The one-dimensional soft-Coulomb model of [Li–H–He–H]³⁺

Four electrons on a continuous line repel by w(r) = 1/√(r² + 1), in atomic units. Fixed nuclei of charges 3, 1, 2 and 1 at x = −2.25, −0.75, 0.75 and 2.25 attract each with v(x) = −3/√((x + 2.25)² + 1) − 1/√((x + 0.75)² + 1) − 2/√((x − 0.75)² + 1) − 1/√((x − 2.25)² + 1). E is the lowest singlet, and E′ the lowest triplet. Nuclear repulsion is not included.

Bounds, including those on v and orbital energies, are rounded outwards (lower ones down, upper ones up). Gaps come from the printed numbers.

Cutting the line at ±9 with Neumann conditions can only lower E, and v ≥ −0.853 outside. With one, two, three or four electrons out there, their repulsion dropped and the rest bounded as below, the energy is at least −9.986 − 0.853 = −10.839, −7.388 − 2 × 0.853 = −9.094, −4.018 − 3 × 0.853 = −6.577 or −4 × 0.853 = −3.412. So a lower bound for |x| < 9 holds on the whole line, up to −10.839.

At the nuclei, v(−2.25) = −3 − 1/√3.25 − 2/√10 − 1/√21.25 = −4.404, v(−0.75) = −3/√3.25 − 1 − 2/√3.25 − 1/√10 = −4.090, v(0.75) = −3/√10 − 1/√3.25 − 2 − 1/√3.25 = −4.058 and v(2.25) = −3/√21.25 − 1/√10 − 2/√3.25 − 1 = −3.076. Inside the cuts, orbitals 1 to 5 have energies of at least −4.018, −3.566, −2.937, −2.368, −1.881. Dropping w gives E ≥ −2 × 4.018 − 2 × 3.566 = −15.168.

A preliminary trial state gives E ≤ −12.03. Bazley's inequality w ≥ P[P(w + c)⁻¹P]⁻¹P − c holds for any projection P and shift c > 0. If P keeps the orbital products with energy under the cutoff −12.03 + 6c, all others stay at or above −12.03, and a finite matrix gives the bound. Projected singly, the pairs in the orbitals (1,1,2,2), even or odd under exchange, would trade means for harmonic means:
pair | number | ⟨w⟩ | 1/⟨1/(w + 0.1)⟩ − 0.1
(1,1) even | 1 | 0.703 | 0.632
(1,2) odd | 3 | 0.568 − 0.131 ≈ 0.437 | 0.399
(1,2) even | 1 | 0.568 + 0.131 ≈ 0.699 | 0.620
(2,2) even | 1 | 0.596 | 0.485
First order is about −15.168 + 0.703 + 3 × 0.437 + 0.699 + 0.596 ≈ −11.859. The cutoff −11.43 keeps 60 singlets and gives −12.049. The best trial state's main configurations in the first eight orbitals have these uncertified weights.
orbitals | energy | in that matrix's lowest state | in the best trial state
(1,1,2,2) | −2 × 4.018 − 2 × 3.566 = −15.168 | 0.8424 | 0.8395
(1,2,2,3) | −4.018 − 2 × 3.566 − 2.937 = −14.087 | 0.0614 | 0.0610
(1,1,2,4) | −2 × 4.018 − 3.566 − 2.368 = −13.970 | 0.0535 | 0.0550
(1,1,2,3) | −2 × 4.018 − 3.566 − 2.937 = −14.539 | 0.0346 | 0.0349
(1,1,3,3) | −2 × 4.018 − 2 × 2.937 = −13.910 | 0.0032 | 0.0035
(1,2,2,5) | −4.018 − 2 × 3.566 − 1.881 = −13.031 | 0.0011 | 0.0012
(1,2,2,4) | −4.018 − 2 × 3.566 − 2.368 = −13.518 | 0.0008 | 0.0009
all others | – | 0.0030 | 0.0040

Rayleigh–Ritz with walls at ±9 gives upper bounds, and gaps are relative to w's effect, 3.13.
c | cutoff | Neumann states | lower | upper | gap | time
0.1 | −11.43 | 60 | −12.049 | −12.036 | 0.42% | 0.15 s
0.3 | −10.23 | 163 | −12.0421 | −12.0375 | 0.15% | 0.26 s
0.7 | −7.83 | 748 | −12.03900 | −12.03805 | 0.030% | 1.3 s
So −12.03900 ≤ E ≤ −12.03805. Removing electrons in turn (the least spin is lowest, by Lieb–Mattis) leaves [Li–H–He–H]⁴⁺ in [−9.98562, −9.98544], costing 2.05243 to 2.05356, then [Li–H–He–H]⁵⁺ in [−7.38724, −7.38723], costing 2.59820 to 2.59839, then [Li–H–He–H]⁶⁺ in [−4.01762, −4.01760], costing 3.36961 to 3.36964.

The same method encloses the other state.
state | bound without w (inside the cuts) | main orbitals and weight | lower | upper | minus E
lowest triplet | −14.539 | (1,1,2,3), 82% | −11.58243 | −11.58143 | [0.45562, 0.45757]

Moving the four nuclei gives:
spacings | nuclear repulsion | that plus E | E′ − E
0.5, 0.5, 0.5 | 7w(0.5) + 7w(1) + 3w(1.5) = 12.8748 | [−2.16422, −2.16333] | [0.69667, 0.69986]
1, 1, 1 | 7w(1) + 7w(2) + 3w(3) = 9.0289 | [−4.4465, −4.4450] | [0.5858, 0.5903]
1.5, 1.5, 1.5 | 7w(1.5) + 7w(3) + 3w(4.5) = 6.747287 | [−5.29172, −5.29076] | [0.45562, 0.45757]
2, 2, 2 | 7w(2) + 7w(4) + 3w(6) = 5.3214 | [−5.6050, −5.6032] | [0.3423, 0.3486]
3, 3, 3 | 7w(3) + 7w(6) + 3w(9) = 3.6957 | [−5.7678, −5.7632] | [0.2080, 0.2202]
The total falls at each step outwards.